Critical couplings of the well r²/(1 + r)⁵, from Birman–Schwinger traces

In the continuum in three dimensions, H = −∇² − g v(r) (ħ = 1, mass ½), with v(r) = r²/(1 + r)⁵. Bound states with ℓ = 0 appear at couplings g₁ < g₂ < …. Bound the first two from the sums Tₙ = Σⱼ gⱼ⁻ⁿ, then repeat for v multiplied by 1/(1 + r)² and for v multiplied by r/(1 + r).

Bounds are rounded outwards (lower ones down, upper ones up). Percentages come from the printed numbers.

At zero energy the reduced radial function obeys f″ = −g v f. Starting from f(∞) = 1, it is regular when the Jost function D(g), its value at r = 0, vanishes. With y = 1 + r and f = Σ(−g)ⁿfₙ, f₀ = 1, the step from v fₙ to fₙ₊₁ turns y^(−p) into y^(2−p)/((p − 1)(p − 2)). With D = Σ(−g)ⁿdₙ:

v f₀ = 1/y³ − 2/y⁴ + 1/y⁵
f₁ = 1/(2y) − 1/(3y²) + 1/(12y³)
d₁ = 1/2 − 1/3 + 1/12 = 1/4 = 0.25
v f₁ = 1/(2y⁴) − 4/(3y⁵) + 5/(4y⁶) − 1/(2y⁷) + 1/(12y⁸)
f₂ = 1/(12y²) − 1/(9y³) + 1/(16y⁴) − 1/(60y⁵) + 1/(504y⁶)
d₂ = 1/12 − 1/9 + 1/16 − 1/60 + 1/504 = 101/5040 ≈ 0.02003968
v f₂ = 1/(12y⁵) − 5/(18y⁶) + 53/(144y⁷) − 91/(360y⁸) + 493/(5040y⁹) − 13/(630y¹⁰) + 1/(504y¹¹)
f₃ = 1/(144y³) − 1/(72y⁴) + 53/(4320y⁵) − 13/(2160y⁶) + 493/(282240y⁷) − 13/(45360y⁸) + 1/(45360y⁹)
d₃ = 1/144 − 1/72 + 53/4320 − 13/2160 + 493/282240 − 13/45360 + 1/45360 = 667/846720 ≈ 0.0007877457
v f₃ = 1/(144y⁶) − 1/(36y⁷) + 203/(4320y⁸) − 2/(45y⁹) + 817/(31360y¹⁰) − 2489/(254016y¹¹) + 661/(282240y¹²) − 1/(3024y¹³) + 1/(45360y¹⁴)
f₄ = 1/(2880y⁴) − 1/(1080y⁵) + 29/(25920y⁶) − 1/(1260y⁷) + 817/(2257920y⁸) − 2489/(22861440y⁹) + 661/(31046400y¹⁰) − 1/(399168y¹¹) + 1/(7076160y¹²)
d₄ ≈ 0.00001836365
d₅ ≈ 2.831678×10⁻⁷, d₆ ≈ 3.101449×10⁻⁹

Decimals are shown rounded, and later steps use unrounded values. D is the determinant Π(1 − g/gⱼ) of a positive kernel, so T₁ = d₁, T₂ = d₁T₁ − 2d₂, and so on by Newton's identities:

T₂ = 1/16 − 101/2520 = 113/5040 ≈ 0.02242063
T₃ = 113/20160 − 101/20160 + 667/282240 = 167/56448 ≈ 0.002958475
T₄ = 167/225792 − 11413/25401600 + 667/3386880 − 2401367/32691859200 ≈ 0.0004137982
T₅ ≈ 0.00005864933, T₆ ≈ 8.340933×10⁻⁶

Positivity means Tₙ^(−1/n) < g₁ < Tₙ₋₁/Tₙ. By Bonferroni's inequalities, the first zero of D cut off at order n is a lower bound for odd n and an upper one for even n. A validated node count gives 7.022620 < g₁ < 7.022621, and brackets give each printed bound's relative error, from the middle of that interval.

n | Tₙ^(−1/n) | Tₙ₋₁/Tₙ | zero at order n
1 | 4.00 (43%) | none | 4.00 (43%)
2 | 6.67 (5.0%) | 11.16 (59%) | none
3 | 6.965 (0.82%) | 7.58 (7.9%) | 6.55 (6.7%)
4 | 7.011 (0.17%) | 7.15 (1.8%) | 7.099 (1.1%)
5 | 7.0201 (0.036%) | 7.056 (0.48%) | 7.0170 (0.080%)
6 | 7.02205 (0.0081%) | 7.0316 (0.13%) | 7.02295 (0.0047%)

Four traces also define a 2×2 Ritz problem, (T₁ − gT₂)(T₃ − gT₄) = (T₂ − gT₃)², or g² − 70.69636g + 451.2654 = 0. Its roots G₁ ≈ 7.0952 and G₂ ≈ 63.601 give g₁ ≤ 7.096, 1.7 times closer than T₃/T₄, and g₂ ≤ 63.7. Taking G₂⁻⁴ ≈ 6.11×10⁻⁸ out of T₄ raises that trace's bound from 7.01136 to g₁ ≥ 7.01162, which removes 2.3% of its error. Taking G₁⁻² ≈ 0.019864 out of T₂ gives g₂ ≥ 19.7, which is 22% below the node count's g₂ ≈ 25.112.

For v multiplied by 1/(1 + r)²:
v f₀ = 1/y⁵ − 2/y⁶ + 1/y⁷
f₁ = 1/(12y³) − 1/(10y⁴) + 1/(30y⁵)
d₁ = 1/12 − 1/10 + 1/30 = 1/60 ≈ 0.01666667
v f₁ = 1/(12y⁸) − 4/(15y⁹) + 19/(60y¹⁰) − 1/(6y¹¹) + 1/(30y¹²)
f₂ = 1/(504y⁶) − 1/(210y⁷) + 19/(4320y⁸) − 1/(540y⁹) + 1/(3300y¹⁰)
d₂ = 1/504 − 1/210 + 19/4320 − 1/540 + 1/3300 = 17/237600 ≈ 0.00007154882
v f₂ = 1/(504y¹¹) − 11/(1260y¹²) + 481/(30240y¹³) − 233/(15120y¹⁴) + 1997/(237600y¹⁵) − 73/(29700y¹⁶) + 1/(3300y¹⁷)
f₃ = 1/(45360y⁹) − 1/(12600y¹⁰) + 481/(3991680y¹¹) − 233/(2358720y¹²) + 1997/(43243200y¹³) − 73/(6237000y¹⁴) + 1/(792000y¹⁵)
d₃ = 179/1297296000 ≈ 1.379793×10⁻⁷
d₄ = 499/3315375360000
T₂ = 1/3600 − 17/118800 = 1/7425 ≈ 0.0001346801
T₃ = 1/445500 − 17/14256000 + 179/432432000 = 317/216216000 ≈ 1.466126×10⁻⁶
T₄ = 317/12972960000 − 17/1764180000 + 179/77837760000 − 499/828843840000 ≈ 1.649685×10⁻⁸
Then g² − 1072.207g + 87126.42 = 0, so 88.238 ≤ g₁ ≤ 88.58 and, from T₂, 372 ≤ g₂ ≤ 984.

For v multiplied by r/(1 + r):
v f₀ = 1/y³ − 3/y⁴ + 3/y⁵ − 1/y⁶
f₁ = 1/(2y) − 1/(2y²) + 1/(4y³) − 1/(20y⁴)
d₁ = 1/2 − 1/2 + 1/4 − 1/20 = 1/5 = 0.2
v f₁ = 1/(2y⁴) − 2/y⁵ + 13/(4y⁶) − 14/(5y⁷) + 7/(5y⁸) − 2/(5y⁹) + 1/(20y¹⁰)
f₂ = 1/(12y²) − 1/(6y³) + 13/(80y⁴) − 7/(75y⁵) + 1/(30y⁶) − 1/(140y⁷) + 1/(1440y⁸)
d₂ = 1/12 − 1/6 + 13/80 − 7/75 + 1/30 − 1/140 + 1/1440 = 641/50400 ≈ 0.01271825
v f₂ = 1/(12y⁵) − 5/(12y⁶) + 73/(80y⁷) − 1397/(1200y⁸) + 387/(400y⁹) − 1539/(2800y¹⁰) + 10859/(50400y¹¹) − 191/(3360y¹²) + 31/(3360y¹³) − 1/(1440y¹⁴)
f₃ = 1/(144y³) − 1/(48y⁴) + 73/(2400y⁵) − 1397/(50400y⁶) + 387/(22400y⁷) − 171/(22400y⁸) + 10859/(4536000y⁹) − 191/(369600y¹⁰) + 31/(443520y¹¹) − 1/(224640y¹²)
d₃ = 128111/324324000 ≈ 0.0003950093
d₄ ≈ 7.258079×10⁻⁶
T₂ = 1/25 − 641/25200 = 367/25200 ≈ 0.01456349
T₃ = 367/126000 − 641/252000 + 128111/108108000 = 21001/13513500 ≈ 0.001554076
T₄ ≈ 0.0003108151 − 0.0001852222 + 0.00007900186 − 0.00002903231 ≈ 0.0001755625
Then g² − 88.10145g + 696.9190 = 0, so 8.687 ≤ g₁ ≤ 8.787 and, from T₂, 24.9 ≤ g₂ ≤ 79.4.

In these two cases node counts give g₁ ≈ 88.272 and 8.7006, and g₂ ≈ 446.19 and 31.540, so g₂/g₁ goes from 3.58 to 5.05 and 3.63. Bargmann's 1/T₁ now falls short of g₁ by 32% and 43%, and T₂^(−1/2) by 2.4% and 4.8%.